Effective mass along ∇x from the ground state's density, in a tetragonal lattice with space group P422

In the infinite continuum, H = −∇² + (∇²√ρ)/√ρ has ground state √ρ, where

ρ = 1 + 0.3 C₁ + 0.2 C₂ + 0.5 C₃
C₁ = cos z
C₂ = cos x cos z + cos y cos z
C₃ = sin 2x sin y sin z − sin x sin 2y sin z

The coordinates are the phases of the reciprocal basis vectors, in which ∇² = ∂x² + ∂y² + 0.75∂z². For small k along ∇x the lowest band is φ|k|². Bound φ = m/m*, which is also a mean-field condensate's superfluid fraction at this density.

Bounds and percentage ranges are rounded outwards (lower limits down, upper ones up). Percentages come from the printed numbers.

For periodic u, the state √ρ exp(iκ(x + u)) has energy κ²J, where J = ⟨ρ|∇(x + u)|²⟩ is a mean over the cell. The best u is exact to order κ², so φ = min J. Subdividing the cell proves 0.17 ≤ ρ ≤ 1.83, so φ ≥ 0.17. By Cauchy–Schwarz, any conserved current also gives a lower bound. A uniform one gives φ ≥ 1/⟨1/ρ⟩ ≥ 0.83, and straight streamlines (Leggett) the mean of each line's harmonic mean, φ ≥ 0.91. At fixed x, ρ averages to 1, so no u(x) improves on φ ≤ 1.

Any u has a residual r = ∇·ρ∇(x + u), and correcting it would lower J by exactly ⟨r (−∇·ρ∇)⁻¹ r⟩. Replacing ρ there by its extremes puts the minimum between J − R/0.17 and J − R/1.83, where R = ⟨r (−∇²)⁻¹ r⟩. These 28 waves are needed, with −∇²f = tf:

wave | t | mean square
f₁ = sin x cos z | 1.75 | 1/4
f₂ = cos 2x sin y sin z | 5.75 | 1/8
f₃ = cos x sin 2y sin z | 5.75 | 1/8
f₄ = sin x | 1 | 1/2
f₅ = sin x cos y | 2 | 1/4
f₆ = sin 2x | 4 | 1/2
f₇ = sin x cos 2z | 4 | 1/4
f₈ = cos x sin y sin 2z | 5 | 1/8
f₉ = sin x cos y cos 2z | 5 | 1/8
f₁₀ = sin 2x cos 2z | 7 | 1/4
f₁₁ = sin 2y sin 2z | 7 | 1/4
f₁₂ = cos 2x sin y sin 2z | 8 | 1/8
f₁₃ = cos x sin 2y sin 2z | 8 | 1/8
f₁₄ = sin 3x cos y | 10 | 1/4
f₁₅ = sin x cos 3y | 10 | 1/4
f₁₆ = cos 2x sin 2y sin 2z | 11 | 1/8
f₁₇ = cos 3x sin y sin 2z | 13 | 1/8
f₁₈ = sin 3x cos y cos 2z | 13 | 1/8
f₁₉ = cos x sin 3y sin 2z | 13 | 1/8
f₂₀ = sin x cos 3y cos 2z | 13 | 1/8
f₂₁ = sin 4x | 16 | 1/2
f₂₂ = sin 3x cos 3y | 18 | 1/4
f₂₃ = sin 4x cos 2z | 19 | 1/4
f₂₄ = sin 4x cos 2y | 20 | 1/4
f₂₅ = sin 2x cos 4y | 20 | 1/4
f₂₆ = sin 3x cos 3y cos 2z | 21 | 1/8
f₂₇ = sin 4x cos 2y cos 2z | 23 | 1/8
f₂₈ = sin 2x cos 4y cos 2z | 23 | 1/8

∇x·∇C₁ = 0, ∇x·∇C₂ = −f₁ and ∇x·∇C₃ = 2 f₂ − f₃. So u = 0 has r = −0.2 f₁ + f₂ − 0.5 f₃ and R = 0.2²×(1/4)/1.75 + 1²×(1/8)/5.75 + 0.5²×(1/8)/5.75 ≈ 0.03289, giving 0.806 ≤ φ ≤ 0.983, which gains nothing from below. Next vary u in f₁, f₂ and f₃.

−∇·(C₁∇f₁) = (1/2) f₄ + (5/4) f₇
−∇·(C₂∇f₁) = (1/2) f₅ + (1/2) f₆ + (5/4) f₉ + (7/8) f₁₀
−∇·(C₃∇f₁) = (1/8) f₈ − (3/8) f₁₁ + (7/8) f₁₆ − (9/8) f₁₇
−∇·(C₁∇f₂) = (13/4) f₁₂
−∇·(C₂∇f₂) = (9/8) f₈ + (15/8) f₁₆ + (17/8) f₁₇
−∇·(C₃∇f₂) = (1/8) f₅ − (5/16) f₉ − (5/8) f₁₄ − (5/8) f₁₅ + (13/16) f₁₈ + (13/16) f₂₀ + f₂₁ + (9/8) f₂₂ − (19/16) f₂₃ − (5/4) f₂₄ − (21/16) f₂₆ + (23/16) f₂₇
−∇·(C₁∇f₃) = (13/4) f₁₃
−∇·(C₂∇f₃) = (9/8) f₈ + (11/8) f₁₁ + (15/8) f₁₆ + (17/8) f₁₉
−∇·(C₃∇f₃) = (1/8) f₅ − (1/4) f₆ − (5/16) f₉ + (7/16) f₁₀ + (5/8) f₁₄ − (5/8) f₁₅ − (13/16) f₁₈ + (13/16) f₂₀ − (9/8) f₂₂ + (5/4) f₂₅ + (21/16) f₂₆ − (23/16) f₂₈

With coefficients c₁, c₂ and c₃, J = 1 + 0.1 c₁ − 0.25 c₂ + 0.125 c₃ + 0.4375 c₁² + 0.71875 c₂² + 0.71875 c₃². Near its minimum, u = −0.11 f₁ + 0.17 f₂ − 0.09 f₃ has J ≈ 0.9671 and
r = −0.0075 f₁ + 0.0225 f₂ + 0.0175 f₃ + 0.0165 f₄ + 0.006 f₅ − 0.00025 f₆ + 0.04125 f₇ − 0.011125 f₈ + 0.04 f₉ + 0.0389375 f₁₀ + 0.004125 f₁₁ − 0.16575 f₁₂ + 0.08775 f₁₃ + 0.08125 f₁₄ + 0.025 f₁₅ + 0.018125 f₁₆ − 0.134125 f₁₇ − 0.105625 f₁₈ + 0.03825 f₁₉ − 0.0325 f₂₀ − 0.085 f₂₁ − 0.14625 f₂₂ + 0.1009375 f₂₃ + 0.10625 f₂₄ + 0.05625 f₂₅ + 0.170625 f₂₆ − 0.1221875 f₂₇ − 0.0646875 f₂₈.
Then R ≈ 0.002524 (its largest parts being 17% from f₁₂, 12% from f₂₂ and 8.9% from f₂₁), so 0.952 ≤ φ ≤ 0.966. The best u has the symmetry of ∇x·∇ρ, and all such waves up to a cutoff give:

symmetrized waves in u | J ≤ | φ ≥ | φ ≤ | width/(1 − φ) | time
19 with t ≤ 5.75 | 0.967 | 0.953 | 0.966 | 36% | 1 ms
43 with t ≤ 10.75 | 0.9659 | 0.9565 | 0.9651 | 24% | 5 ms
95 with t ≤ 18.75 | 0.9649 | 0.9605 | 0.9645 | 11% | 7 ms
214 with t ≤ 31.75 | 0.96399 | 0.96330 | 0.96393 | 1.7% | 6 ms
368 with t ≤ 45 | 0.96387 | 0.96367 | 0.96386 | 0.53% | 10 ms

So 1.03749 ≤ m*/m ≤ 1.03770. The table's percentages take 1 − φ as 0.03614. Second order in ρ − 1 gives 1 − 0.03289, which is provably too high, by 8.9% to 9.5% of 1 − φ. Along ∇z, φ lies in [0.9331, 0.9332], so that direction is heavier.

Changing the modulation gives:

ρ | second order | certified φ
1 + 0.15 C₁ + 0.1 C₂ + 0.25 C₃ | 0.9918 | [0.9916, 0.9917]
1 + 0.2 C₂ + 0.5 C₃ | 0.9671 | [0.9649, 0.9651]
1 + 0.3 C₁ + 0.5 C₃ | 0.9728 | [0.9700, 0.9703]
1 + 0.3 C₁ + 0.2 C₂ | 0.9943 | [0.9939, 0.9940]